The magnetization curve of the spin-½ Heisenberg chain

Each site n ∈ ℤ has a spin Sₙ of length ½ (ħ = 1), and

H = H₀ − h Sᶻ_total, with H₀ = Σₙ Sₙ·Sₙ₊₁.

Bound M, the ground state's Sᶻ per site, for h ≥ 0.

Bounds on energies, M and h are rounded outwards (lower ones down, upper ones up). Widths come from the printed bounds.

Let e(h) be the ground-state energy per site. At h = 1.2, the translates of

K = 0.28 S₁·S₂ + 0.44 S₂·S₃ + 0.28 S₃·S₄ − 0.14 Sᶻ₁ − 0.46 Sᶻ₂ − 0.46 Sᶻ₃ − 0.14 Sᶻ₄

add up to H. The sectors of K begin at 0.85 for total Sᶻ = −2 (1 state), −0.215 for −1 (4), −0.56233 for 0 (6), −0.56232 for 1 (4) and −0.35 for 2 (1). So e(1.2) ≥ −0.563.

Below, L ≤ e comes in the same way from clusters of up to eleven spins, with optimized weights. These are separate certificates, which are not printed, and L(1.2) = −0.5394 improves on the bound from K. A matrix-product state with ⟨H₀⟩ ≤ ε and magnetization m (both rounded safely) gives e ≤ U = ε − hm, rounded up. Reversing all spins shows that M ≥ 0 for h > 0. A ground state at h is a trial state at h′, so (h′ − h)M ≤ U(h) − L(h′), and the best h′ on each side gives the last column. A cluster certificate proves M = 0.5 for h > 2.001.

h | ε | m | U | L | proved M
0 | −0.4431 | 0 | −0.4431 | −0.449 | within ±0.040
0.2 | −0.4408 | 0.0228 | −0.4453 | −0.4515 | 0 to 0.062
0.4 | −0.4334 | 0.0472 | −0.4522 | −0.4591 | 0.008 to 0.088
0.6 | −0.4204 | 0.0732 | −0.4643 | −0.4701 | 0.032 to 0.114
0.8 | −0.4008 | 0.1012 | −0.4817 | −0.4871 | 0.058 to 0.145
1 | −0.3731 | 0.1318 | −0.5049 | −0.5108 | 0.089 to 0.173
1.2 | −0.3353 | 0.1661 | −0.5346 | −0.5394 | 0.119 to 0.208
1.4 | −0.2837 | 0.2057 | −0.5716 | −0.5761 | 0.161 to 0.248
1.6 | −0.2111 | 0.254 | −0.6175 | −0.6211 | 0.207 to 0.300
1.8 | −0.0988 | 0.3198 | −0.6744 | −0.6775 | 0.26 to 0.38
2 | 0.25001 | 0.5 | −0.74999 | −0.75001 | 0.36 to 0.5
2.2 | 0.25 | 0.5 | −0.85 | −0.85 | 0.5

The trial magnetization rises at every step of this grid until it saturates.

At h = 1, the rows 0.8 and 1.2 give (−0.4871 + 0.5049)/0.2 ≤ M ≤ (−0.5049 + 0.5394)/0.2. That interval depends on the cluster as follows.

cluster | L(0.8) | L(1.2) | M(1) | width, as a part of saturation | time
S₁S₂ | −0.75001 | −0.75001 | 0 to 0.5 | 100% | 0.03 s
S₁S₂S₃ | −0.552 | −0.617 | 0 to 0.5 | 100% | 0.04 s
S₁…S₄ | −0.515 | −0.563 | 0 to 0.30 | 60% | 0.05 s
S₁…S₅ | −0.514 | −0.556 | 0 to 0.26 | 52% | 0.07 s
S₁…S₆ | −0.498 | −0.554 | 0.03 to 0.25 | 44% | 0.1 s
S₁…S₇ | −0.496 | −0.546 | 0.04 to 0.21 | 34% | 0.1 s
S₁…S₈ | −0.493 | −0.5432 | 0.05 to 0.20 | 30% | 0.6 s
S₁…S₉ | −0.4894 | −0.5428 | 0.07 to 0.19 | 24% | 1 s
S₁…S₁₀ | −0.4894 | −0.5402 | 0.077 to 0.177 | 20% | 2 s
up to 11 spins | −0.4871 | −0.5394 | 0.089 to 0.173 | 17% | 3 s

The rounded table can't prove an exactly flat plateau, but it limits how wide one can be. A state of magnetization M has ⟨H₀⟩ ≥ L + hM for every row of the first table. To be a ground state it must lie at or below every trial energy, which is possible only between the fields listed here for chosen values of M.

M | ⟨H₀⟩ ≥ | lowest h | highest h
0 | −0.449 | 0 | (−0.4334 + 0.449)/0.0472 ≤ 0.34
1/6 | −0.3394 | (−0.3394 + 0.3731)/(1/6 − 0.1318) ≥ 0.96 | (−0.2837 + 0.3394)/(0.2057 − 1/6) ≤ 1.43
1/4 | −0.2211 | (−0.2211 + 0.2837)/(0.25 − 0.2057) ≥ 1.41 | (−0.0988 + 0.2211)/(0.3198 − 0.25) ≤ 1.76